36 particles with the Coulomb repulsion 1/r in a periodic 2D cell

36 identical classical particles lie in a periodic cell of area 36, which is a √3 : 2 rectangle. They and their images interact by v(r) = 1/r, in a uniform neutralizing background. Enclose e₀, the least value of the energy per particle e.

Bounds, including the one on the difference from the infinite crystal, are rounded outwards (lower ones down, upper ones up) after allowing for numerical error, which can move even a round value. Gaps come from the printed bounds.

The edges are 5.584, 6.447, and the wave exp(2πik·x) with indices (n₁ n₂) has k² = q/124.708, where q = 4n₁² + 3n₂². Take Ewald's split v = s + w with s = erfc(√π r)/r, and let a hat denote the Fourier transform. Then e = b + ½ Σ s(r) + ½ Σ m ŵ(k). The first sum is over a particle's partners and images, averaged over particles, and the second over k ≠ 0, with m = |Σ exp(2πik·x)|²/1296. The constant is b = [−ŝ(0) − w(0)]/2 = −2. Both sums are nonnegative, so e₀ ≥ −2.0001.

A Bravais lattice fits if its reciprocal basis has integer indices with determinant ±36. The best found are:
basis | q | first three r (partners) | ½ Σ s | ½ Σ m ŵ | e, at most
(3 6) (3 −6) | 144, 144 | 1.075 (6), 1.861 (6), 2.149 (6) | 0.01974211 | 0.01974211 | −1.96051578
(2 6) (6 0) | 124, 144 | 0.997 (2), 1.075 (2), 1.174 (2) | 0.021824 | 0.021824 | −1.95635
(2 −6) (5 3) | 124, 127 | 0.997 (2), 1.009 (2), 1.337 (2) | 0.02451 | 0.02451 | −1.95098
(4 −4) (2 7) | 112, 163 | 0.948 (2), 1.143 (2), 1.171 (2) | 0.0250 | 0.0250 | −1.9500
None of 304 numerical descents beats the first.

Following Delsarte and Yudin, move a function g(x) = Σ g_k cos(2πk·x)/36 from the first sum to the second. Both stay nonnegative if g lies below s summed over images and g_k ≥ −ŵ(k), and the bound rises by [g₀ − g(0)]/2. Linear programs find g, and Taylor bounds on boxes prove the inequality. Gaps are relative to the 0.0395 between b and the upper bound. Unused waves have g_k = 0, so their ½ Σ m ŵ is dropped, which is listed for the best trial on the same scale. The relaxed (dual) optimum can give an unused wave an impossible m ≤ −0.002, and the first with k² < 5.5 is named.
q up to | waves | lower bound | gap | dropped | violated | seconds
39 | 36 | −1.9970 | 92% | 50% | m(2 3) = −0.70 | 0.2
79 | 74 | −1.9847 | 61% | 50% | m(3 4) = −0.69 | 0.3
139 | 122 | −1.9808 | 51% | 50% | m(6 4) = −0.27 | 0.3
279 | 254 | −1.960628 | 0.28% | under 0.1% | m(8 3) = −0.13 | 1.8 (second of two passes)
412 | 378 | −1.96052246 | 0.017% | under 0.1% | – | 7.3
628 | 576 | −1.96051590 | 0.00030% | under 0.1% | – | 2.5 (second of two passes)
So −1.96051590 ≤ e₀ ≤ −1.96051578. The smallest gaps also reflect the solver's tolerance, which tightens from row to row.

Some waves of the best certificate, with m averaged over those related by symmetry (uncertified; 0 means zero within the solvers' tolerance):
indices | number | q | k | ŵ | ŵ + g_k | m, relaxed | m, trial
(0 1) | 2 | 3 | 0.155 | 4.50 | 4.51 | 0 | 0
(1 0) | 2 | 4 | 0.179 | 3.65 | 3.66 | 0 | 0
(1 1) | 4 | 7 | 0.237 | 2.33 | 2.34 | 0 | 0
(0 6) | 2 | 108 | 0.931 | 0.0211 | 0.00402 | 0 | 0
(3 5) | 4 | 111 | 0.943 | 0.0191 | 0.0027 | 0 | 0
(1 6) | 4 | 112 | 0.948 | 0.0185 | 0.0024 | 0 | 0
(4 4) | 4 | 112 | 0.948 | 0.0185 | 0.0025 | 0 | 0
(5 2) | 4 | 112 | 0.948 | 0.0185 | 0.0022 | 0 | 0
(2 6) | 4 | 124 | 0.997 | 0.0125 | 1.5×10⁻⁶ | 0 | 0
(5 3) | 4 | 127 | 1.009 | 0.0113 | 1.1×10⁻⁶ | 0 | 0
(4 5) | 4 | 139 | 1.056 | 0.00771 | 6.1×10⁻⁷ | 0 | 0
(3 6) | 4 | 144 | 1.075 | 0.00658 | 0 | 1 | 1
(6 0) | 2 | 144 | 1.075 | 0.00658 | 0 | 1 | 1
(0 7) | 2 | 147 | 1.086 | 0.00599 | 1.6×10⁻⁶ | 0 | 0
(6 1) | 4 | 147 | 1.086 | 0.00599 | 6.9×10⁻⁷ | 0 | 0
(5 4) | 4 | 148 | 1.089 | 0.00580 | 7.8×10⁻⁷ | 0 | 0
(1 7) | 4 | 151 | 1.100 | 0.00528 | 9.2×10⁻⁷ | 0 | 0
(6 2) | 4 | 156 | 1.118 | 0.00452 | 1.4×10⁻⁶ | 0 | 0
(2 7) | 4 | 163 | 1.143 | 0.00364 | 2.6×10⁻⁶ | 0 | 0
(6 3) | 4 | 171 | 1.171 | 0.00285 | 0.00045 | 0 | 0

The infinite triangular crystal has e = −1.960515789. The trial matches that, and nothing in this cell is more than 1.2×10⁻⁷ lower.